Band bottom of a hexagonal array of antidots with space group P6̄

A particle in the infinite continuum has H = −∇²/(4π²) + V. The cell is spanned by two unit vectors 120° apart and a perpendicular one of length 1. With centres in fractional coordinates, V = 2 in balls of radius 0.23 centred at (0, 0.65, 0), (0.35, 0.35, 0) and (0.65, 0, 0); V = 1 in a ball of radius 0.18 centred at (1/3, 2/3, 1/2); and V = 0 elsewhere. Bound its least energy E₀.

Bounds are rounded outwards (lower ones down, upper ones up), and each term in a sum's upper bound is rounded up. Percentage widths come from the printed numbers.

The balls fill f = 3×(4π/3)×0.23³/(√3/2) ≈ 0.17655 and (4π/3)×0.18³/(√3/2) ≈ 0.02821 of the cell. So ⟨V⟩ ≈ 0.3813, its variance is σ² ≈ 0.5890, and 0 ≤ E₀ ≤ 0.382. Wave vectors are listed in the reciprocal basis, so exp(2πi G·r) is periodic for integers G = (h, j, l), and |G|² = (4/3)[h² + hj + j² + 0.75l²]. The ground state is periodic, and every wave but the constant has kinetic energy t = |G|² ≥ 1. Temple's bound is ⟨V⟩ − σ²/(1 − ⟨V⟩) ≥ −0.571, no better than min V. Capping all those t at 1 lowers H to 1 + V minus the projector on the constant. So E is a lower bound if 1 + V − E is positive, with harmonic mean at least 1. At E = 0.138 that mean is 1/(0.17655/2.862 + 0.02821/1.862 + 0.79524/0.862) ≈ 1.0006.

The Fourier coefficients are V(G) = Σ V f F S, where F = 3(sin x − x cos x)/x³ at x = 2π|G| × radius, and S is the mean of exp(−2πi G·r) over the centres. Let w sum |V(G)|² over a set of equivalent G, so that by Parseval the w total σ². Off the constant, H ≥ t, so by the Schur complement any E below 1 with Σ w/(t − E) ≤ ⟨V⟩ − E is a lower bound. Try E = 0.127, with F and w calculated from unrounded values:

G | count | t | x | F | S | w | w/(t − 0.127) ≤
(0, 0, 1) | 2 | 1 | 1.45, 1.13 | 0.806, 0.878 | 1, −1 | 0.1351 | 0.1548
(1, 0, 0) | 6 | 4/3 | 1.67, 1.31 | 0.748, 0.840 | −0.059, −0.5 − 0.866i | 0.00699 | 0.0058
(1, 0, 1) | 12 | 7/3 | 2.21, 1.73 | 0.590, 0.732 | −0.059, 0.5 + 0.866i | 0.00388 | 0.0018
(1, 1, 0) | 6 | 4 | 2.89, 2.26 | 0.379, 0.573 | −0.495 + 0.856i, 1 | 0.09370 | 0.0242
(0, 0, 2) | 2 | 4 | 2.89, 2.26 | 0.379, 0.573 | 1, 1 | 0.04495 | 0.0117
(1, 1, 1) | 12 | 5 | 3.23, 2.53 | 0.278, 0.490 | −0.495 + 0.856i, −1 | 0.1317 | 0.0271
(2, 0, 0) | 6 | 16/3 | 3.34, 2.61 | 0.248, 0.465 | 0.127, −0.5 + 0.866i | 0.000901 | 0.0002
(1, 0, 2) | 12 | 16/3 | 3.34, 2.61 | 0.248, 0.465 | −0.059, −0.5 − 0.866i | 0.00318 | 0.0007

The remaining 0.1686, or 29% of σ², has t ≥ 19/3 and adds at most 0.0272. The total, 0.2535, is under ⟨V⟩ − E ≥ 0.2543, so E₀ ≥ 0.127, which is worse than 0.138.

Now keep all waves below t = Λ, and write [g] for a function's matrix in them. Schur's bound subtracts ([V²] − [V]²)/(Λ − E) from [V]. Capping the kinetic energy at Λ replaces [V] by [1/(Λ + V − E)]⁻¹ − Λ + E, since a positive g is at least [1/g]⁻¹. Either way, E is a lower bound if t plus that matrix has no eigenvalue below E.

waves | Λ | Ritz (upper) | Schur | capped | width/(⟨V⟩ − E₀) | time
1 | 1 | 0.39 | −0.14 | 0.13 | 182% | 4 ms
21 | 4 | 0.265 | 0.205 | 0.220 | 32% | 8 ms
59 | 19/3 | 0.242 | 0.226 | 0.229 | 9.1% | 15 ms
145 | 12 | 0.2411 | 0.2335 | 0.2344 | 4.7% | 76 ms
405 | 25 | 0.2390 | 0.2368 | 0.2369 | 1.5% | 0.98 s
1057 | 44 | 0.23858 | 0.23770 | 0.23772 | 0.60% | 16 s

So 0.23772 ≤ E₀ ≤ 0.23858. The table's percentages take ⟨V⟩ − E₀ as 0.14272. From 145 waves on, the width falls about as Λ^−1.6. The Ritz state has kinetic energy 0.092, and 5.9% and 2.7% of its weight in the two sets of balls, which fill 18% and 2.8%.

Second-order perturbation theory has Σw/t ≈ 0.1351 + 0.0052 + 0.0017 + 0.0234 + 0.0112 + 0.0263 + 0.0002 + 0.0006, plus at most 0.0267. Its energy, in [0.150, 0.178], is provably too low.

At other strengths:

V scaled by | ⟨V⟩ | capped, one wave | E₀ from 405 waves
−1 | −0.381 | −1.281 | [−0.6643, −0.6580]
0.25 | 0.095 | 0.067 | [0.0832, 0.0835]
1 | 0.381 | 0.138 | [0.2369, 0.2390]
4 | 1.525 | 0.183 | [0.437, 0.448]